Cutting a benzenoid C₂₈H₁₆ cation of seven rings into fragments: lower bounds in the extended Hubbard model

The neutral parent is C₂₈H₁₆, with the SMILES c1ccc2cc3c(cc2c1)c1cccc2c4ccccc4c4cccc3c4c21. Its 28 carbons, numbered in that order, have one π orbital each, and the 34 bonds are 1–2–…–10, 11–12–…–28, 1–10, 4–9, 6–26, 7–11, 11–28, 15–28, 16–21 and 22–27. The Hamiltonian is H = −t Σ hᵢⱼ + U Σ nᵢ↑nᵢ↓ + V Σ (nᵢ − 1)(nⱼ − 1), where hᵢⱼ = Σσ (c†ᵢσ cⱼσ + h.c.) hops along a bond. Here t = 1, U = 4 and V = 1.5 on the bonds, so energies are in units of t.

We bound E₀, the lowest energy of this finite lattice model with 27 π electrons, using interacting pieces of at most six atoms.

Bounds are rounded outwards (lower ones down, upper ones up, after a tiny safety margin that can shift even round values). Gaps and percentages come from the printed numbers.

From above, the best determinant found gives −22.397 and a matrix-product state of bond dimension 300 gives E₀ ≤ −25.722, with a hopping energy of −36.2. For a lower bound, put xᵢ = nᵢ − 1 and qᵢ = xᵢ²/2. Since Σxᵢ = −1, the on-site terms equal 4Σqᵢ − 2, and any multiple μ(Σxᵢ + 1) can be subtracted. If H is cut into pieces, E₀ is at least the sum of their lowest eigenvalues, each taken over all electron numbers N and spins S (Anderson's bound).

Start with the bonds. Each term is shared equally among those of the 34 pieces that contain it. Here μ = −3.6, which leaves a constant of 1.6. Like pieces share a row.

piece | how many | N, S | energy ≥
−h₁₂ + 2(q₁ + q₂) + 1.8(x₁ + x₂) + 1.5x₁x₂ | 10 | 1, 1/2 | −1.801
−h₃₄ + 2q₃ + (4/3)q₄ + 1.8x₃ + 1.2x₄ + 1.5x₃x₄ | 12 | 2, 0 | −2.000
−h₄₉ + (4/3)(q₄ + q₉) + 1.2(x₄ + x₉) + 1.5x₄x₉ | 12 | 2, 0 | −2.086

So E₀ ≥ 1.6 − 10×1.801 − 12×2.000 − 12×2.086 = −65.442.

The next table tunes the shares, then adds a free-electron piece that spans the whole graph (its minimum is −Σ|one-electron levels|), and then lets overlapping pieces trade terms Sᵢ·Sⱼ, xᵢxⱼ and longer hops that cancel in the sum. Each entry has its own tuned μ.

pieces | how many | atoms in each | equal | tuned | free piece | trades | gap/hopping energy | seconds
bonds | 34 | 2 | −65.11 | −64.11 | −39.28 | −39.28 | 37% | 6.1
stars (an atom and its neighbours) | 28 | 3–4 | −36.19 | −31.84 | −31.70 | −31.29 | 15% | 7.5
connected triples | 52 | 3 | −41.43 | −37.87 | −34.19 | −33.48 | 21% | 15
hexagons | 7 | 6 | −34.37 | −33.91 | −31.41 | −31.03 | 15% | 32
connected sets of four | 94 | 4 | −42.16 | −31.43 | −31.32 | −30.22 | 12% | 140
bonds with all their neighbours | 34 | 4–6 | −36.05 | −30.73 | −30.64 | −28.98 | 9.0% | 120

For the bonds with all their neighbours, the three steps remove 52%, 1% and 16% of the equal shares' gap. The connected sets of four end above the hexagons, although the latter have up to six atoms.

Here is a whole certificate on the hexagons, with the shares from the column “tuned” rounded. Here μ = −1.3, which leaves a constant of −0.7. Copies are images under the twofold symmetry of H. A piece's slack is its mean in the symmetry-averaged trial state less its bound.

piece | copies | N, S | energy ≥ | slack
−(h₁₂ + h₁,₁₀ + h₂₃ + h₃₄ + h₉,₁₀) − 0.7h₄₉ + 4(q₁ + q₂ + q₃ + q₁₀) + 2(q₄ + q₉) + 1.3(x₁ + x₂ + x₃ + x₁₀) + 0.9(x₄ + x₉) + 1.5(x₁x₂ + x₁x₁₀ + x₂x₃ + x₃x₄ + x₉x₁₀) + 0.8x₄x₉ | 1 | 6, 0 | −5.130 | 0.605
−(h₄₅ + h₅₆ + h₇₈ + h₈₉) − 0.3h₄₉ − 0.2h₆₇ + 2(q₄ + q₉) + 4(q₅ + q₈) + 1.5(q₆ + q₇) + 0.4(x₄ + x₉) + 1.3(x₅ + x₈) + 0.7(x₆ + x₇) + 1.5(x₄x₅ + x₅x₆ + x₇x₈ + x₈x₉) + 0.7x₄x₉ + 0.5x₆x₇ | 1 | 6, 0 | −4.645 | 1.233
−0.8h₆₇ − (h₆,₂₆ + h₇,₁₁) − 0.7(h₁₁,₂₈ + h₂₆,₂₇) − 0.6h₂₇,₂₈ + 2.5(q₆ + q₇) + 2.4(q₁₁ + q₂₆) + 1.5(q₂₇ + q₂₈) + 0.6(x₆ + x₇) + 0.7(x₁₁ + x₂₆) + 0.5(x₂₇ + x₂₈) + x₆x₇ + 1.5(x₆x₂₆ + x₇x₁₁) + 0.8(x₁₁x₂₈ + x₂₆x₂₇ + x₂₇x₂₈) | 1 | 6, 0 | −5.057 | 2.282
−(h₁₁,₁₂ + h₁₂,₁₃ + h₁₃,₁₄ + h₁₄,₁₅) − 0.3(h₁₁,₂₈ + h₁₅,₂₈) + 1.6q₁₁ + 4(q₁₂ + q₁₃ + q₁₄) + 1.7q₁₅ + 1.1q₂₈ + 0.6x₁₁ + 1.3(x₁₂ + x₁₃ + x₁₄) + 0.7x₁₅ + 0.4x₂₈ + 1.5(x₁₁x₁₂ + x₁₂x₁₃ + x₁₃x₁₄ + x₁₄x₁₅) + 0.7(x₁₁x₂₈ + x₁₅x₂₈) | 2 | 5, 1/2 | −4.370 | 0.619
−(h₁₅,₁₆ + h₂₁,₂₂) − 0.7(h₁₅,₂₈ + h₂₂,₂₇) − 0.6h₁₆,₂₁ − 0.4h₂₇,₂₈ + 2.3(q₁₅ + q₂₂) + 2.6(q₁₆ + q₂₁) + 1.4(q₂₇ + q₂₈) + 0.6(x₁₅ + x₂₂) + 0.3(x₁₆ + x₂₁) + 0.4(x₂₇ + x₂₈) + 1.5(x₁₅x₁₆ + x₂₁x₂₂) + 0.8(x₁₅x₂₈ + x₂₂x₂₇) + 0.9x₁₆x₂₁ + 0.7x₂₇x₂₈ | 1 | 6, 0 | −4.596 | 2.313
−(h₁₆,₁₇ + h₁₇,₁₈ + h₁₈,₁₉ + h₁₉,₂₀ + h₂₀,₂₁) − 0.4h₁₆,₂₁ + 1.4(q₁₆ + q₂₁) + 4(q₁₇ + q₁₈ + q₁₉ + q₂₀) + x₁₆ + x₂₁ + 1.3(x₁₇ + x₁₈ + x₁₉ + x₂₀) + 1.5(x₁₆x₁₇ + x₁₇x₁₈ + x₁₈x₁₉ + x₁₉x₂₀ + x₂₀x₂₁) + 0.6x₁₆x₂₁ | 1 | 6, 0 | −5.085 | 0.560

So E₀ ≥ −0.7 − 5.130 − 4.645 − 5.057 − 2×4.370 − 4.596 − 5.085 = −33.953. The slacks of all copies add up to 8.231, which is this certificate's gap, and 28% of that lies in the piece on {15, 16, 21, 22, 27, 28}. The best entry in the table of all the cuts gives −28.98 ≤ E₀ ≤ −25.722.